Weighted Anderson clusters for the spin-(½, 2, ½) Heisenberg three-leg triangular strip

Each cell n ∈ ℤ has spins aₙ, bₙ and cₙ of lengths ½, 2 and ½ (ħ = 1), and

H = Σₙ [aₙ·aₙ₊₁ + bₙ·bₙ₊₁ + cₙ·cₙ₊₁ + aₙ·bₙ + bₙ·cₙ + bₙ·aₙ₊₁ + cₙ·bₙ₊₁].

Bound the ground-state energy per cell, e, by sharing each coupling among its copies in a finite cluster, equally and then optimally.

Gaps come from the printed, rounded bounds.

If the translates of K add up to H, then e is at least K's lowest level. All bounds are verified and rounded outwards. On the consecutive sites a₁, b₁, c₁, a₂, b₂, c₂ (written a₁…c₂), equal shares give

K = a₁·a₂ + b₁·b₂ + c₁·c₂ + (1/2) (a₁·b₁ + a₂·b₂ + b₁·c₁ + b₂·c₂) + b₁·a₂ + c₁·b₂.

The lowest sectors of K begin at −7.984 for total spin 0 (6 multiplets), −7.691 for 1 (14), −6.325 for 2 (16) and −4.076 for 3 (15). The lowest is a root of 8λ³ + 140λ² + 766λ + 1263. So e ≥ −7.984.

The lowest multiplet has ⟨a₁·b₁⟩ = −1.27 and ⟨a₂·b₂⟩ = 0.83; ⟨b₁·c₁⟩ = 0.83 and ⟨b₂·c₂⟩ = −1.27. To first order, moving part of a positive coupling to a copy with a higher mean raises the level. Optimizing and rounding gives

K = a₁·a₂ + b₁·b₂ + c₁·c₂ + a₂·b₂ + b₁·c₁ + b₁·a₂ + c₁·b₂.

The lowest sectors of K begin at −7.5 for total spin 0, −7.451 for 1, −6.476 for 2 and −4.486 for 3. So e ≥ −7.5.

Matrix-product states of bond dimension χ give e ≤ −5.327 (χ = 2), −5.606 (χ = 4), −5.784 (χ = 8), −5.932 (χ = 16), −6.045 (χ = 32) and −6.069 (χ = 48). For 7 of the 13 clusters tried, picked by their results, the table has the lower bound with equal shares, that level's total spin, and the bound with optimized shares. A gap is the distance to −6.069 as a fraction of |e| ≈ 6.069.

cluster | spins | states | equal shares | total spin | gap | optimized | gap | time
b₁…a₃ | 6 | 400 | −7.531 | 1 | 24% | −7.5 | 24% | 0.02 s
b₁…b₃ | 7 | 2000 | −6.809 | 2 | 12% | −6.689 | 10% | 0.05 s
c₁…a₄ | 8 | 1600 | −8.245 | 0 | 36% | −7.116 | 17% | 0.1 s
a₁…b₃ | 8 | 4000 | −6.973 | 3/2 | 15% | −6.563 | 8.1% | 0.2 s
b₁…c₃ | 8 | 4000 | −6.973 | 3/2 | 15% | −6.563 | 8.1% | 0.2 s
a₁…c₃ | 9 | 8000 | −7.163 | 1 | 18% | −6.462 | 6.5% | 0.4 s
a₁…a₄ | 10 | 16000 | −7.304 | ½ | 20% | −6.448 | 6.2% | 1 s

So −6.448 ≤ e ≤ −6.069. The lower bound comes from the row a₁…a₄, by a separate certificate that is not printed.

On a₁…a₄, the rounded shares below, listed from left to right, prove e ≥ −6.452. This cluster's −6.448 in the table above uses the shares before rounding. At the optimum, some state of the lowest level gives all copies of a term one mean. The means are uncertified.

term | copies' means at equal shares | new shares | common mean at the optimum | trial state
aₙ·aₙ₊₁ | 0.05, −0.64, −0.10 | 0.25, 0.51, 0.24 | −0.369 | −0.320
bₙ·bₙ₊₁ | −4.79, −4.60 | 0.48, 0.52 | −4.515 | −4.183
cₙ·cₙ₊₁ | −0.53, 0.16 | 0.56, 0.44 | −0.389 | −0.320
aₙ·bₙ | −1.42, 0.12, 0.01 | 0.03, 0.55, 0.42 | −0.307 | −0.333
bₙ·cₙ | 0.50, 0.61, −1.35 | 0.31, 0.63, 0.06 | −0.269 | −0.333
bₙ·aₙ₊₁ | −0.50, −0.30, −1.32 | 0.42, 0.54, 0.04 | −0.279 | −0.290
cₙ·bₙ₊₁ | −0.89, −1.06 | 0.47, 0.53 | −0.319 | −0.290

With coupling J on cₙ·bₙ₊₁, the cluster a₁…c₂ has these rounded best shares. The upper bounds use χ ≤ 16.

J | equal-share bound | shares of aₙ·bₙ | bₙ·cₙ | e ≥ | e ≤
0.25 | −7.975 | 0.55, 0.45 | 0.95, 0.05 | −7.969 | −6.492
0.5 | −7.769 | 0.539, 0.461 | 1.002, −0.002 | −7.759 | −6.276
1.5 | −8.729 | 0.25, 0.75 | 1.25, −0.25 | −7.943 | −6.498
2 | −9.478 | 0.25, 0.75 | 1.25, −0.25 | −8.585 | −7.200